Casimir inequalities for the spin-1 Heisenberg J₁–J₂–J₃ chain

Each site n ∈ ℤ has a spin Sₙ of length 1 (ħ = 1), and

H = Σₙ [2 (Sₙ·Sₙ₊₁ + Sₙ·Sₙ₊₃) + Sₙ·Sₙ₊₂].

Bound the ground-state energy per site, e, in exact rationals by adding angular momenta.

Bounds and percentage ranges are rounded outwards (lower ends down, upper ends up), but a fraction's decimal after ≈ is rounded to the nearest. The gap and percentages come from the printed bounds.

Averaged over n, let x = ⟨Sₙ·Sₙ₊₁⟩, y = ⟨Sₙ·Sₙ₊₂⟩ and z = ⟨Sₙ·Sₙ₊₃⟩, so that e = 2x + y + 2z. A block here is two groups of spins, with one coupling inside each and one between them. The pairs in a group of total length A add up to [A(A + 1) − Σs(s + 1)]/2, and groups of lengths A ≥ B have a scalar product in [−B(A + 1), AB]. A block's lowest level is a linear inequality on the means, and a linear program combines these.

Single bonds give x ≥ −2, y ≥ −2 and z ≥ −2, so e ≥ −4 − 2 − 4 = −10.

Blocks of three spins:
- With S₂ + S₄ of length 0, 1 or 2, 2 S₁·(S₂ + S₄) + S₂·S₄ is at least 0 − 2 = −2, −4 − 1 = −5 or −6 + 1 = −5, so 2x + y + 2z ≥ −5 (the last optimum had −10).
Then e = (2x + y + 2z) ≥ −5. An optimal point is x = −1, y = −1, z = −1.

Blocks of four spins:
- With S₂ + S₃ + S₄ of length 0, 1, 2 or 3, 2 S₁·(S₂ + S₃ + S₄) + S₂·S₃ + S₂·S₄ + S₃·S₄ is at least 0 − 3 = −3, −4 − 2 = −6, −6 + 0 = −6 or −8 + 3 = −5, so 4x + 3y + 2z ≥ −6 (was −9).
- S₄·(S₁ + S₃ + S₇) ≥ −1×(3 + 1), so x + 2z ≥ −4.
Then e = (1/3)(4x + 3y + 2z) + (2/3)(x + 2z) ≥ −2 − 8/3 = −14/3 ≈ −4.6667. An optimal point is x = −4/3, y = 2/3, z = −4/3.

Blocks of up to five spins:
- With S₂ + S₃ + S₄ of length 0, 1, 2 or 3, 2 (S₁ + S₅)·(S₂ + S₃ + S₄) + 3 (S₂·S₃ + S₂·S₄ + S₃·S₄) is at least 0 − 9 = −9, −6 − 6 = −12, −12 + 0 = −12 or −16 + 9 = −7, so 10x + 7y + 4z ≥ −12 (was −14).
- S₄·(S₁ + S₇) ≥ −1×(2 + 1), so z ≥ −3/2.
Then e = (1/7)(10x + 7y + 4z) + (4/7)(x + 2z) + (2/7)z ≥ −12/7 − 16/7 − 3/7 = −31/7 ≈ −4.4286. An optimal point is x = −1, y = 4/7, z = −3/2. Such blocks of six gain nothing in x, y and z alone.

Bring in the uncoupled p = ⟨Sₙ·Sₙ₊₄⟩ and q = ⟨Sₙ·Sₙ₊₆⟩, which must cancel in the end:
- With S₁ + S₃ + S₄ + S₅ of length 0, 1, 2, 3 or 4, 2 S₂·(S₁ + S₃ + S₄ + S₅) + S₁·S₃ + S₁·S₄ + S₁·S₅ + S₃·S₄ + S₃·S₅ + S₄·S₅ is at least −4, −7, −7, −6 or −4, so 6x + 4y + 3z + p ≥ −7.
- With S₁ + S₃ + S₅ + S₇ of length 0, 1, 2, 3 or 4, 4 S₄·(S₁ + S₃ + S₅ + S₇) + S₁·S₃ + S₁·S₅ + S₁·S₇ + S₃·S₅ + S₃·S₇ + S₅·S₇ is at least −4, −11, −13, −14 or −14, so 8x + 3y + 8z + 2p + q ≥ −14.
- With S₁ + S₃ of length 0, 1 or 2, −2 S₇·(S₁ + S₃) + S₁·S₃ is at least 0 − 2 = −2, −2 − 1 = −3 or −4 + 1 = −3, so y − 2p − 2q ≥ −3.
- With S₁ + S₇ of length 0, 1 or 2, 2 S₄·(S₁ + S₇) + S₁·S₇ is at least 0 − 2 = −2, −4 − 1 = −5 or −6 + 1 = −5, so 4z + q ≥ −5.
- S₁·S₅ ≤ 1×1, so p ≤ 1.
Then e = (1/14)(6x + 4y + 3z + p) + (11/56)(8x + 3y + 8z + 2p + q) + (1/8)(y − 2p − 2q) + (3/56)(4z + q) − (3/14)p ≥ −1/2 − 11/4 − 3/8 − 15/56 − 3/14 = −115/28 ≈ −4.1071. An optimal point is x = −41/56, y = 1/7, z = −39/28, p = 1, q = 4/7.

Bring in the uncoupled r = ⟨Sₙ·Sₙ₊₅⟩, which must cancel in the end:
- With S₁ + S₂ + S₃ + S₅ + S₇ of length 0, 1, 2, 3, 4 or 5, 4 S₄·(S₁ + S₂ + S₃ + S₅ + S₇) + S₁·S₂ + S₁·S₃ + S₁·S₅ + S₁·S₇ + S₂·S₃ + S₂·S₅ + S₂·S₇ + S₃·S₅ + S₃·S₇ + S₅·S₇ is at least −5, −12, −14, −15, −15 or −14, so 10x + 7y + 9z + 2p + q + r ≥ −15.
- With S₁ + S₂ + S₄ of length 0, 1, 2 or 3, −2 S₆·(S₁ + S₂ + S₄) + S₁·S₂ + S₁·S₄ + S₂·S₄ is at least 0 − 3 = −3, −2 − 2 = −4, −4 + 0 = −4 or −6 + 3 = −3, so x − y + z − 2p − 2r ≥ −4.
Then e = (5/27)(8x + 3y + 8z + 2p + q) + (4/81)(10x + 7y + 9z + 2p + q + r) + (2/81)(x − y + z − 2p − 2r) + (10/81)(y − 2p − 2q) + (1/81)(4z + q) − (14/81)p ≥ −70/27 − 20/27 − 8/81 − 10/27 − 5/81 − 14/81 = −109/27 ≈ −4.0370. An optimal point is x = −49/54, y = 19/27, z = −79/54, p = 1, q = 23/27, r = −29/54.

All two-group blocks of up to six among seven consecutive spins, with 6 unknowns, stay at −109/27. The uncoupled p, q and r were picked with hindsight, by trying subsets of the means in this program's certificate.

From above, take products of blocks in which two groups at full length are coupled to their least total spin. The projection theorem gives the moments, and a bond between blocks has their product. Periods of 1, 2, 3, 4 and 6 sites were searched.
- Single spins, repeated every two sites: point S₁ up and S₂ down. Then x = −1, y = 1 and z = −1, so e ≤ −3.
- Pairs: nothing lower was found.
- Up to four spins, repeated every six sites: couple S₂ + S₄ + S₆ (spin 3) with S₅ to total spin 2, pointing down, so that, for example, ⟨S₂·S₅⟩ = −4/3, ⟨Sᶻ₂⟩ = −8/9 and ⟨Sᶻ₅⟩ = 2/3; point S₁, S₃ up. Then x = (−4×8/9 − 2×4/3)/6 = −28/27, y = (3×1 + 2×2/3 + 64/81)/6 = 415/486 and z = (−4×8/9 − 4/3 − 16/27)/6 = −74/81, so e ≤ −1481/486 ≈ −3.0473.

Numerically, weighted clusters of 8 spins certify e ≥ −4.00001 (2 s), and a matrix-product state of bond dimension 32 certifies e ≤ −3.791 (1 s). The gap between the rational bounds −109/27 and −1481/486 is 0.990, about 26% of |e| ≈ 3.791. By the numerical bounds, the rational lower bound's own error is 3 to 25% of that gap.

The matrix-product state has x = −1.1808, y = 0.9231, z = −1.1766, p = 0.8506, q = 0.7607 and r = −0.7612 (uncertified). Its excess over −109/27, which includes its own error, is the sum of each inequality's slack times its multiplier:

inequality | slack | multiplier | product
8x + 3y + 8z + 2p + q ≥ −14 | 0.3720 | 5/27 | 0.0689
10x + 7y + 9z + 2p + q + r ≥ −15 | 0.7650 | 4/81 | 0.0378
x − y + z − 2p − 2r ≥ −4 | 0.5407 | 2/81 | 0.0134
y − 2p − 2q ≥ −3 | 0.7005 | 10/81 | 0.0865
4z + q ≥ −5 | 1.0543 | 1/81 | 0.0130
p ≤ 1 | 0.1494 | 14/81 | 0.0258

These products, from the rounded means, add up to 0.2454.

With coupling J on the x and z bonds, e = Jx + y + Jz. Keep to coupled pairs. Other blocks then matter too:
- S₃·(S₁ + S₅) ≥ −1×(2 + 1), so y ≥ −3/2.
- With S₃ + S₄ of length 0, 1 or 2, 2 (S₁ + S₆)·(S₃ + S₄) + 3 S₃·S₄ is at least 0 − 6 = −6, −6 − 3 = −9 or −12 + 3 = −9, so 3x + 4y + 4z ≥ −9.
- With S₁ + S₄ of length 0, 1 or 2, (S₁ + S₄)·(S₂ + S₃) + 3 S₁·S₄ is at least 0 − 6 = −6, −3 − 3 = −6 or −6 + 3 = −3, so 2x + 2y + 3z ≥ −6.
- S₄·(S₁ + S₃ + S₅ + S₇) ≥ −1×(4 + 1), so x + z ≥ −5/2.

J | optimal x, y, z | e ≥
0 to 28/31 | 3/14, −3/2, −51/56 | −3/2 − (39/56)J
28/31 to 22/19 | −3/25, −18/25, −36/25 | −18/25 − (39/25)J
22/19 to 10/7 | −1/4, −1/2, −3/2 | −1/2 − (7/4)J
10/7 to 4 | −1, 4/7, −3/2 | 4/7 − (5/2)J